Order of two Bloch levels at Γ in a rectangular lattice with plane group pg

A particle in the infinite continuum has H = −∇² + V, with

V = −0.4 C₁ − 0.6 C₂ − 0.4 C₃
C₁ = sin x sin y
C₂ = sin x cos y
C₃ = sin 2x sin y

The coordinates are the phases bᵢ·r of the cell's reciprocal basis, so ∇² = ∂x² + 2∂y², with energies in units of ħ²b₁²/2m. Reciprocal vectors G = (h, j) have integer entries, and |G|² = h² + 2j².

At Bloch vector k = (0, 0), sector A is even under (x, y) → (−x, y + π). Sector B is odd under (−x, y + π). Bound their lowest levels, E_A and E_B, and Δ = E_B − E_A.

Bounds and percentage ranges are rounded outwards (lower limits down, upper ones up). Percentages and bounds on Δ come from the printed numbers.

Term by term V ≥ −(0.4×1 + 0.6×1 + 0.4×1) = −1.4, and subdividing the cell proves V ≥ v = −0.867.

Sector A has symmetrized waves of kinetic energy 0, 1, 3, …, of which eleven are needed.

function | kinetic energy t | mean square
f₁ = 1 | 0 | 1
f₂ = sin x sin y | 3 | 1/4
f₃ = sin x cos y | 3 | 1/4
f₄ = cos 2x | 4 | 1/2
f₅ = sin 2x sin y | 6 | 1/4
f₆ = cos 2y | 8 | 1/2
f₇ = sin 2y | 8 | 1/2
f₈ = cos x sin 2y | 9 | 1/4
f₉ = cos 2x cos 2y | 12 | 1/4
f₁₀ = cos 2x sin 2y | 12 | 1/4
f₁₁ = cos 3x sin 2y | 17 | 1/4

C₁f₁ = f₂
C₂f₁ = f₃
C₃f₁ = f₅
Vf₁ = −0.4 f₂ − 0.6 f₃ − 0.4 f₅
C₁f₃ = (1/4) f₇ − (1/4) f₁₀
C₂f₃ = (1/4) f₁ − (1/4) f₄ + (1/4) f₆ − (1/4) f₉
C₃f₃ = (1/4) f₈ − (1/4) f₁₁
Vf₃ = −0.15 f₁ + 0.15 f₄ − 0.15 f₆ − 0.1 f₇ − 0.1 f₈ + 0.15 f₉ + 0.1 f₁₀ + 0.1 f₁₁

So f₁ has energy θ = 0, and squared couplings (after normalization) w₂ = 0.4²/4 = 0.04, w₃ = 0.6²/4 = 0.09 and w₅ = 0.4²/4 = 0.04. Orthogonal to f₁ and f₃, H ≥ t + v ≥ 1 − 0.867 = 0.133. So E = −0.0558 is a lower bound if the Schur complement of H − E on f₁ and f₃ is nonnegative. Each other function lowers that by at most the product of its couplings over t + v − E, which leaves [[a, b], [b, c]], with
a = 0.0558 − 0.04/2.1888 − 0.04/5.1888 ≥ 0.02981
c = 0.76395 − 0.01125/3.1888 − 0.01625/7.1888 − 0.0025/8.1888 − 0.008125/11.1888 − 0.0025/16.1888 ≥ 0.75697
b = −0.15
As a > 0 and ac ≥ b², E_A ≥ −0.0558. From above, f₁ + u f₃ has energy (−0.3 u + 0.75 u²)/(1 + 0.25 u²), and u = 0.2 gives E_A ≤ −0.0297.

Sector B starts at t = 1, 2, 2, …, of which ten are needed.

function | t | mean square
g₁ = sin x | 1 | 1/2
g₂ = cos y | 2 | 1/2
g₃ = sin y | 2 | 1/2
g₄ = cos x sin y | 3 | 1/4
g₅ = cos 2x cos y | 6 | 1/4
g₆ = cos 2x sin y | 6 | 1/4
g₇ = sin x sin 2y | 9 | 1/4
g₈ = sin x cos 2y | 9 | 1/4
g₉ = cos 3x sin y | 11 | 1/4
g₁₀ = sin 2x sin 2y | 12 | 1/4

C₁g₁ = (1/2) g₃ − (1/2) g₆
C₂g₁ = (1/2) g₂ − (1/2) g₅
C₃g₁ = (1/2) g₄ − (1/2) g₉
Vg₁ = −0.3 g₂ − 0.2 g₃ − 0.2 g₄ + 0.3 g₅ + 0.2 g₆ + 0.2 g₉
C₁g₂ = (1/2) g₇
C₂g₂ = (1/2) g₁ + (1/2) g₈
C₃g₂ = (1/2) g₁₀
Vg₂ = −0.3 g₁ − 0.2 g₇ − 0.3 g₈ − 0.2 g₁₀

Here θ = 1, and w₂ = 0.3² = 0.09, w₃ = 0.2² = 0.04, w₄ = 0.2²/2 = 0.02, w₅ = 0.3²/2 = 0.045, w₆ = 0.2²/2 = 0.02 and w₉ = 0.2²/2 = 0.02. Keeping g₁ and g₂, with E = 0.78 below 2 − 0.867:
a = 0.22 − 0.04/0.353 − 0.02/1.353 − 0.065/4.353 − 0.02/9.353 ≥ 0.0748
c = 1.22 − 0.065/7.353 − 0.02/10.353 ≥ 1.2092
b = −0.3
As a > 0 and ac ≥ b², E_B ≥ 0.78. From above, g₁ + u g₂ has energy (1 − 0.6 u + 2 u²)/(1 + u²), and u = 0.28 gives E_B ≤ 0.917.

So far 0.8097 ≤ Δ ≤ 0.9728, which already puts A lower. Now let P project on a sector's n functions of least kinetic energy, listed above or not. Ritz's upper bound ignores the rest. Schur's lower bound keeps the couplings to them, but lowers V to −0.867 among them. Aronszajn's lowers W = V + 0.867 ≥ 0 to WP(PWP)⁻¹PW, and also bounds the second level, which Temple's inequality needs.

sector | n | Ritz (upper) | Schur | Aronszajn | Temple | (upper − best lower)/splitting | time
A | 1 | 0.000 | −0.067 | −0.063 | −1.279 | 6.9% | 3 ms
A | 4 | −0.0428 | −0.0511 | −0.0509 | −0.0848 | 0.89% | 3 ms
A | 9 | −0.04975 | −0.04989 | −0.04989 | −0.05106 | 0.015% | 3 ms
A | 21 | −0.04987417 | −0.04987481 | −0.04987481 | −0.04988805 | 7.0×10⁻⁵% | 4 ms
B | 1 | 1.00 | 0.68 | 0.74 | −0.77 | 29% | 3 ms
B | 3 | 0.884 | 0.852 | 0.853 | 0.787 | 3.4% | 3 ms
B | 8 | 0.8631 | 0.8597 | 0.8598 | 0.8371 | 0.36% | 2 ms
B | 18 | 0.8600142 | 0.8600103 | 0.8600103 | 0.8599421 | 0.00043% | 4 ms

Hence 0.90988447 ≤ Δ ≤ 0.90988901, and A is lower. Among all the levels at this k (uncertified), E_A is band 1 and E_B is band 2.

First-order perturbation theory gives Δ = 1. Second order gives 0 − 0.13/3 − 0.04/6 ≈ −0.05000 for A, which is provably too low, by about 0.014% of |Δ|. For B it gives 1 − 0.13/1 − 0.02/2 − 0.065/5 − 0.02/10 ≈ 0.84500, which is provably too low, by 1.6% to 1.7% of |Δ|.

Against E_A ≈ −0.0498748 (from a more precise calculation), at n = 9 the Ritz value, −0.0497582, is 0.0001166 too high and the Schur bound, −0.0498849, is 0.0000101 too low. The omitted part of the state has mean kinetic energy 11 and mean potential −0.02 (uncertified), where the bound assumes −0.867. Giving every omitted function the least of their kinetic energies, 9, makes the Schur bound −0.0499216, which multiplies its error by 4.6. Using the floor −1.4 instead makes the Schur bound −0.0498921, which multiplies its error by 1.7.